Se¹¹⁺ with a weaker or stronger exclusion principle

Se¹¹⁺ (vanadium-like selenium) has 23 electrons and a fixed nucleus, with H = Σᵢ(−½∇ᵢ² − 34/rᵢ) + W (continuum, nonrelativistic, atomic units), where W sums 1/rᵢⱼ over 253 pairs. Suppose that the electrons were fermions with g spin states: g = 2 is the real case, and g = 23 has the same lowest energy as bosons. Bound the lowest energy E(g) for g = 1, 2, 3, 6, 8 and 23.

Bounds on energies and on their ratios are rounded outwards (lower ones down, upper ones up). Gaps and percentages come from the printed numbers.

Without W, shell n holds gn² particles at −578/n²:

g | shell populations | Σ 1/(2n²) | E(g) ≥
1 | 1, 4, 9, 9 | 57/32 | −2059.2
2 | 2, 8, 13 | 49/18 | −3146.9
3 | 3, 12, 8 | 31/9 | −3981.8
6 | 6, 17 | 41/8 | −5924.5
8 | 8, 15 | 47/8 | −6791.5
23 | 23 | 23/2 | −13294.0

Smearing the 23 electrons to Gaussians of width s lowers their repulsion, and their difference from a screening charge (charges q shaped like exp(−r²/a²)) has a positive Coulomb energy. Dropping that square gives Onsager's inequality W ≥ Σᵢu(rᵢ) − D, with u(r) = maxₛ[Σq erf(r/√(a² + s²))/r − 1/(√(2π)s)] and D = ΣΣqq′/√(π(a² + a′²)). That leaves independent electrons, whose lowest levels we add up. This holds for every g, with g(2l + 1) places in each level of −½∇² − 34/r + u.

For g = 1, (q, a) = (1.1, 0.061), (3.2, 0.14), (8.1, 0.34), (10.6, 0.88) gives D ≤ 460.24 and, per electron, the lower bounds 1s −508.50, 2s −89.62, 2p³ −86.61, 3s −25.74, 3p³ −24.24, 3d⁵ −21.29, 4s −9.95, 4p³ −9.29, 4d⁵ −8.06, so E(1) ≥ −1140.98 − 460.24 ≥ −1601.3. Hartree–Fock for 1s 2s 2p³ 3s 3p³ 3d⁵ 4s 4p³ 4d⁵ gives E(1) ≤ −1568.9.

For g = 2, (q, a) = (1.7, 0.044), (5.8, 0.13), (7, 0.33), (8.4, 0.56) gives D ≤ 715.89 (the unrounded sum of self-energies near 26.2, 103, 59.2, 50.3 and cross terms near 81.1, 40.3, 28.7, 129, 95.6, 102) and, per electron, the lower bounds 1s² −474.14, 2s² −72.32, 2p⁶ −66.98, 3s² −19.02, 3p⁶ −17.06, 3d⁵ −13.51, so E(2) ≥ −1702.75 − 715.89 ≥ −2418.7. Hartree–Fock for [Ar] 3d⁵ gives E(2) ≤ −2350.1.

For g = 3, (q, a) = (1.9, 0.036), (3.3, 0.092), (8.8, 0.18), (8.8, 0.53) gives D ≤ 906.19 and, per electron, the lower bounds 1s³ −448.31, 2s³ −62.89, 2p⁹ −55.80, 3s³ −17.25, 3p⁵ −15.14, so E(3) ≥ −2163.25 − 906.19 ≥ −3069.5. Hartree–Fock for 1s³ 2s³ 2p⁹ 3s³ 3p⁵ gives E(3) ≤ −2968.9.

For g = 6, (q, a) = (2, 0.026), (3.7, 0.052), (10.1, 0.16), (7.1, 0.28) gives D ≤ 1439.44 and, per electron, the lower bounds 1s⁶ −393.61, 2s⁶ −45.34, 2p¹¹ −36.25, so E(6) ≥ −3032.45 − 1439.44 ≥ −4471.9. Hartree–Fock for 1s⁶ 2s⁶ 2p¹¹ gives E(6) ≤ −4293.4.

For g = 8, (q, a) = (2.3, 0.024), (4.8, 0.048), (7.3, 0.15), (8.5, 0.27) gives D ≤ 1611.76 and, per electron, the lower bounds 1s⁸ −373.23, 2s⁸ −43.59, 2p⁷ −34.32, so E(8) ≥ −3574.80 − 1611.76 ≥ −5186.6. Hartree–Fock for 1s⁸ 2s⁸ 2p⁷ gives E(8) ≤ −4970.8.

For g = 23, (q, a) = (3.3, 0.02), (12.4, 0.043), (7.2, 0.086) gives D ≤ 4209.28 (the unrounded sum of self-energies near 217, 1427, 240 and cross terms near 974, 304, 1048) and, per electron, the lower bounds 1s²³ −212.99, so E(23) ≥ −4898.77 − 4209.28 ≥ −9108.1. Hartree–Fock for 1s²³ gives E(23) ≤ −8540.9. By hand, 23 copies of exp(−ζr) with ζ = 34 − 5 × 22/16 = 27.125 give −23ζ²/2 ≤ −8461.3.

Each gap, split by evaluating the steps in the determinant, against its exchange and self-interaction energy X (uncertified):

g | gap | gap/upper bound's size | smearing loss | dropped square | the rest | X | gap/X
1 | 32.4 | 2.1% | 11.9 | 20.0 | 0.5 | 60.7 | 0.53
2 | 68.6 | 2.9% | 30.5 | 37.2 | 0.9 | 77.1 | 0.89
3 | 100.6 | 3.4% | 46.0 | 53.2 | 1.4 | 87.1 | 1.2
6 | 178.5 | 4.2% | 80.9 | 95.4 | 2.2 | 111 | 1.6
8 | 215.8 | 4.3% | 96.7 | 116.5 | 2.6 | 118 | 1.8
23 | 567.2 | 6.6% | 233.6 | 325.5 | 8.1 | 187 | 3.0

Thomas–Fermi theory would make E proportional to g^(2/3), which ratios of the bounds can test.

g | (g/2)^(2/3) | E(g)/E(2), certified | that scaling is
1 | 0.630 | 0.648 to 0.682 | too small
3 | 1.310 | 1.227 to 1.307 | too large
6 | 2.080 | 1.775 to 1.903 | too large
8 | 2.520 | 2.055 to 2.207 | too large
23 | 5.095 | 3.531 to 3.876 | too large

So the exclusion principle costs Se¹¹⁺ between 6122.2 and 6758.0 hartree.